An expectation value from energy bounds for a linear rotor in an axial field

(a) A linear rotor has H = L² + V with V = 2 cos²θ + 2 cos⁴θ, in units of its rotational constant. E₀ is its lowest energy. Enclose ⟨cos²θ⟩₀, the average in the eigenstate of energy E₀.
(b) As in (a), with V = 6 cos²θ + 2 cos⁴θ.

Bounds are rounded outwards (lower ones down, upper ones up). Gaps and percentages come from the rounded numbers as printed.

(a) The ground state has no node, so work among functions of θ alone. Here ∇²ψ = ψ″ + ψ′ cot θ, with weight sin θ. With c = cos θ ∈ [−1, 1], V = 2c⁴ + 2c².

If H + λO ≥ e, then E₀ + λ⟨O⟩₀ ≥ e. With an upper bound on E₀, each sign of λ bounds ⟨O⟩₀ from one side. Here O = c². Take ψ = 1 − 7c²/16, so that ψ′ = (7c/8) sin θ. Averaging over the normalized measure, ⟨cⁿ⁺²⟩/⟨cⁿ⟩ = (n + 1)/(n + 3) and odd moments vanish, so ⟨c²⟩ = 1/3, ⟨c⁴⟩ = 1/5, ⟨c⁶⟩ = 1/7 and ⟨c⁸⟩ = 1/9. Then
  norm = ⟨49c⁴/256 − 7c²/8 + 1⟩ = 49/1280 − 7/24 + 1 = 2867/3840
  kinetic = ⟨−49c⁴/64 + 49c²/64⟩ = −49/320 + 49/192 = 49/480
  potential = ⟨49c⁸/128 − 175c⁶/128 + c⁴/4 + 2c²⟩ = 49/1152 − 25/128 + 1/20 + 2/3 = 203/360
and E₀ ≤ (49/480 + 203/360)/(2867/3840) = 7672/8601 < 0.8920. That decimal is used below.

For real W(θ), integrating ‖ψ′ + Wψ‖² by parts gives H = A†A + U, with A = d/dθ + W and U = V + div W − W², where div W = W′ + W cot θ. As A†A ≥ 0, H ≥ inf U, and a number lies under U if the difference can be written with no negative term.

With λ = 1, V becomes 2c⁴ + 3c². For W = (−3c³/5 − 11c/10) sin θ,
  div W = −3c⁴ − 3c²/2 + 11/10 and W² = −9c⁸/25 − 24c⁶/25 + 11c⁴/100 + 121c²/100
  U = 9c⁸/25 + 24c⁶/25 − 111c⁴/100 + 29c²/100 + 11/10
  U − 11/10 = 9c⁸/25 + 24c⁶/25 − 111c⁴/100 + 29c²/100 = c²(c² − 1/2)²(9c²/25 + 57/50) + (9/50)c²(c² − 1/6)² ≥ 0
so H + O ≥ 11/10 = 1.1. Hence ⟨O⟩₀ ≥ (11/10 − 0.892) = 26/125 = 0.208.

With λ = −1, V becomes 2c⁴ + c². For W = (−c³/2 − 31c/50) sin θ,
  div W = −5c⁴/2 − 9c²/25 + 31/50 and W² = −c⁸/4 − 37c⁶/100 + 589c⁴/2500 + 961c²/2500
  U = c⁸/4 + 37c⁶/100 − 1839c⁴/2500 + 639c²/2500 + 31/50
  U − 31/50 = c²(c² − 3/5)²(c²/4 + 109/200) + (1/8)c²(c² − 429/625)² + 198c²/390625 ≥ 0
so H − O ≥ 31/50 = 0.62. Hence ⟨O⟩₀ ≤ (31/50 − 0.892)/(−1) = 34/125 = 0.272.

So 0.208 ≤ ⟨cos²θ⟩₀ ≤ 0.272, a gap of 25% of the observable's standard deviation (0.257). Numerically (uncertified) ⟨cos²θ⟩₀ ≈ 0.2460. On the same scale the lower bound misses it by 15%, and the upper by 10%.

(b) With c = cos θ ∈ [−1, 1], V = 2c⁴ + 6c².

Take ψ = 1 − 7c²/8 + 7c⁴/40, so that ψ′ = (7c/4 − 7c³/10) sin θ. Averaging over the normalized measure, ⟨cⁿ⁺²⟩/⟨cⁿ⟩ = (n + 1)/(n + 3) and odd moments vanish, so ⟨c²⟩ = 1/3, ⟨c⁴⟩ = 1/5, ⟨c⁶⟩ = 1/7, ⟨c⁸⟩ = 1/9, ⟨c¹⁰⟩ = 1/11 and ⟨c¹²⟩ = 1/13. Then
  norm = ⟨49c⁸/1600 − 49c⁶/160 + 357c⁴/320 − 7c²/4 + 1⟩ = 49/14400 − 7/160 + 357/1600 − 7/12 + 1 = 1079/1800
  kinetic = ⟨−49c⁸/100 + 147c⁶/50 − 441c⁴/80 + 49c²/16⟩ = −49/900 + 21/50 − 441/400 + 49/48 = 511/1800
  potential = ⟨49c¹²/800 − 343c¹⁰/800 + 63c⁸/160 + 511c⁶/160 − 17c⁴/2 + 6c²⟩ = 49/10400 − 343/8800 + 7/160 + 73/160 − 17/10 + 2 = 219/286
and E₀ ≤ (511/1800 + 219/286)/(1079/1800) < 1.7510. That decimal is used below.

With λ = 3, V becomes 2c⁴ + 9c². For W = −2c sin θ,
  div W = 2 − 6c² and W² = 4c² − 4c⁴
  U = 6c⁴ − c² + 2
  U − 47/24 = 6c⁴ − c² + 1/24 = 6(c² − 1/12)² ≥ 0
so H + 3O ≥ 47/24 > 1.958. Hence ⟨O⟩₀ ≥ (47/24 − 1.751)/3 = 311/4500 > 0.069.

With λ = −3, V becomes 2c⁴ + 3c². For W = (−3c³/5 − 11c/10) sin θ,
  div W = −3c⁴ − 3c²/2 + 11/10 and W² = −9c⁸/25 − 24c⁶/25 + 11c⁴/100 + 121c²/100
  U = 9c⁸/25 + 24c⁶/25 − 111c⁴/100 + 29c²/100 + 11/10
  U − 11/10 = 9c⁸/25 + 24c⁶/25 − 111c⁴/100 + 29c²/100 = c²(c² − 1/2)²(9c²/25 + 57/50) + (9/50)c²(c² − 1/6)² ≥ 0
so H − 3O ≥ 11/10 = 1.1. Hence ⟨O⟩₀ ≤ (11/10 − 1.751)/(−3) = 217/1000 = 0.217.

So 0.069 ≤ ⟨cos²θ⟩₀ ≤ 0.217, a gap of 68% of the observable's standard deviation (0.218). Numerically (uncertified) ⟨cos²θ⟩₀ ≈ 0.1884. On the same scale the lower bound misses it by 55%, and the upper by 13%.